Temple's bound for H₁₂¹¹⁺ as a hexagonal prism

Nuclei 1–6 (charge 1) are at height z = 0.6, 1 from the z axis, at azimuths 0°, 60°, …, 300°; nuclei 7–12 (charge 1) are at height z = −0.6, 1 from the z axis, at azimuths 0°, 60°, …, 300°. They are held fixed. An electron in ℝ³, at distances r₁, …, r₁₂ from them, has H = −½Δ − 1/r₁ − … − 1/r₁₂ in atomic units. We enclose its ground energy E from a trial function's mean ⟨H⟩ and variance σ².

Bounds are rounded outwards (lower ones down, upper ones up), and gaps come from the printed numbers. Each basis's ⟨H⟩ and Eckart's numerator are rounded up, and ρ and Eckart's denominator down.

The point group D₆h makes all 12 sites equivalent. The distances, which the sums use unrounded, are
site | to 1–12 | others' charge/distance, summed | ⟨H⟩ in its 1s orbital
1 | 1 (×2), 1.2, 1.56 (×2), 1.73 (×2), 2, 2.11 (×2), 2.33 | 7.15 | −6.61

The ground state has no node, so the group leaves it unchanged, and all trial functions below are invariant too. If ρ is at most the next level of that symmetry, then ⟨(H−E)(H−ρ)⟩ ≥ 0, so E ≥ ⟨H⟩ − σ²/(ρ − ⟨H⟩) once ⟨H⟩ < ρ. Birman–Schwinger with N Sturmian shells on each of the 12 sites and a bounded tail certifies these floors under the first three such levels:
N | lowest | second | third | time
2 | −11.6 | −9.40 | −9.12 | 10 ms
4 | −8.89 | −5.73 | −5.38 | 10 ms
6 | −8.82 | −5.51 | −5.17 | 20 ms
8 | −8.81 | −5.50 | −5.16 | 30 ms
12 | −8.80 | −5.49 | −5.16 | 0.2 s
19 | −8.798 | −5.490 | −5.151 | 4.2 s
So take ρ = −5.49.

As a first trial function u, add up
10e^(−1.2rᵢ²) + 4e^(−8rᵢ²) for i = 1–12.
With T = −½Δ and V = T − H, normalized u has ⟨T⟩ = 0.85, ⟨V⟩ = 9.29, ‖Tu‖² = 2.06, 2⟨Tu,Vu⟩ = 19.01 and ⟨V²⟩ = 90.08. So ⟨H⟩ is in [−8.45, −8.44] and σ² = ‖Hu‖² − ⟨H⟩² ≈ 2.06 − 19.01 + 90.08 − 71.26, from unrounded integrals, is at most 1.87, which gives E ≥ −8.45 − 1.87/2.95 ≥ −9.09.

Now give each site Gaussians with exponents 0.06×2.5ʲ, j = 0–31 for s, 1–10 for p, 1–6 for d and 2–4 for f, and keep their combinations of that symmetry; the interval integrals take 19 s. Temple uses the Ritz vector, and Lehmann's bound is Temple's maximized over the basis, which grows in j or in angular momentum, whichever gives the smaller σ². The split is the percentage of σ² within 0.08 of a site, from 0.08 to 0.8, and beyond 0.8 (uncertified).
basis | size | ⟨H⟩ | σ² ≤ | split | Temple | Lehmann | its gap/(−E)
s, j≤3 | 4 | −8.453 | 2.59 | 22/54/24 | −9.33 | −9.22 | 8.7%
sp, j≤3 | 10 | −8.736 | 1.26 | 39/50/11 | −9.13 | −9.10 | 4.1%
sp, j≤6 | 19 | −8.775 | 0.631 | 66/20/14 | −8.97 | −8.95 | 2.0%
sp, j≤10 | 31 | −8.7770 | 0.258 | 35/31/34 | −8.856 | −8.829 | 0.59%
spd, j≤10 | 49 | −8.7971 | 0.0853 | 96/2/2 | −8.823 | −8.819 | 0.25%
spd, j≤15 | 54 | −8.79715 | 0.0118 | 72/12/16 | −8.8008 | −8.8004 | 0.037%
spd, j≤20 | 59 | −8.797157 | 0.00429 | 24/33/43 | −8.79846 | −8.79776 | 0.0069%
spdf, j≤20 | 71 | −8.797350 | 0.000999 | 88/8/4 | −8.79766 | −8.79764 | 0.0033%
spdf, j≤25 | 76 | −8.7973505 | 0.000224 | 48/35/17 | −8.797419 | −8.797403 | 0.00060%
spdf, j≤31 | 82 | −8.7973505 | 0.000146 | 20/54/26 | −8.797395 | −8.797378 | 0.00031%
In the last row Temple's bound is 0.000146/3.31 ≈ 4.4×10⁻⁵ under ⟨H⟩, and beats the Sturmian floor −8.798.

Raising the top exponent from 572 to 55879 divides σ² by 7.2 and lifts Temple's bound by 0.022, while the unrounded ⟨H⟩ moves by 6×10⁻⁶. In the row spd, j≤20, Lehmann's vector cuts Temple's error, measured from −8.7973505, 2.7-fold although only 96% of it is the wanted state; 4% is the last row's second Ritz state, at −5.49.

Leaving out some of the 82 functions moves the two unrounded bounds as follows:
left out | ⟨H⟩ rises by | Lehmann falls by
j>10 | 5.4×10⁻⁶ | 0.0062
exponents up to 0.15 | 1.9×10⁻⁶ | 3.7×10⁻⁶
p | 0.0030 | 0.0074
d | 0.0022 | 0.00086
f | 0.00019 | 7.8×10⁻⁵

The second level's floor from N = 2, −9.40, is under E itself and can't serve as ρ. With ρ = −5.73 from N = 4, Temple's last gap would be 4.8×10⁻⁵ in place of 4.4×10⁻⁵. Ignoring symmetry, ρ couldn't exceed the first excited level, about −7.45 (uncertified), which would widen the gap at least 2.4-fold. Lehmann's method with two levels under ρ = −5.16 gives E ≥ −8.797378, no gain. Its floor for the second level of this symmetry is no better than the Sturmian one, which, with the second Ritz value, puts that level in [−5.4900, −5.4888], which is [3.3073, 3.3086] above E. By Eckart's inequality, at most (⟨H⟩ − E)/(ρ − E) ≤ 2.8×10⁻⁵/3.30 ≤ 8.5×10⁻⁶ of the last Ritz vector's squared norm lies outside the true state. Altogether −8.797378 ≤ E ≤ −8.7973505.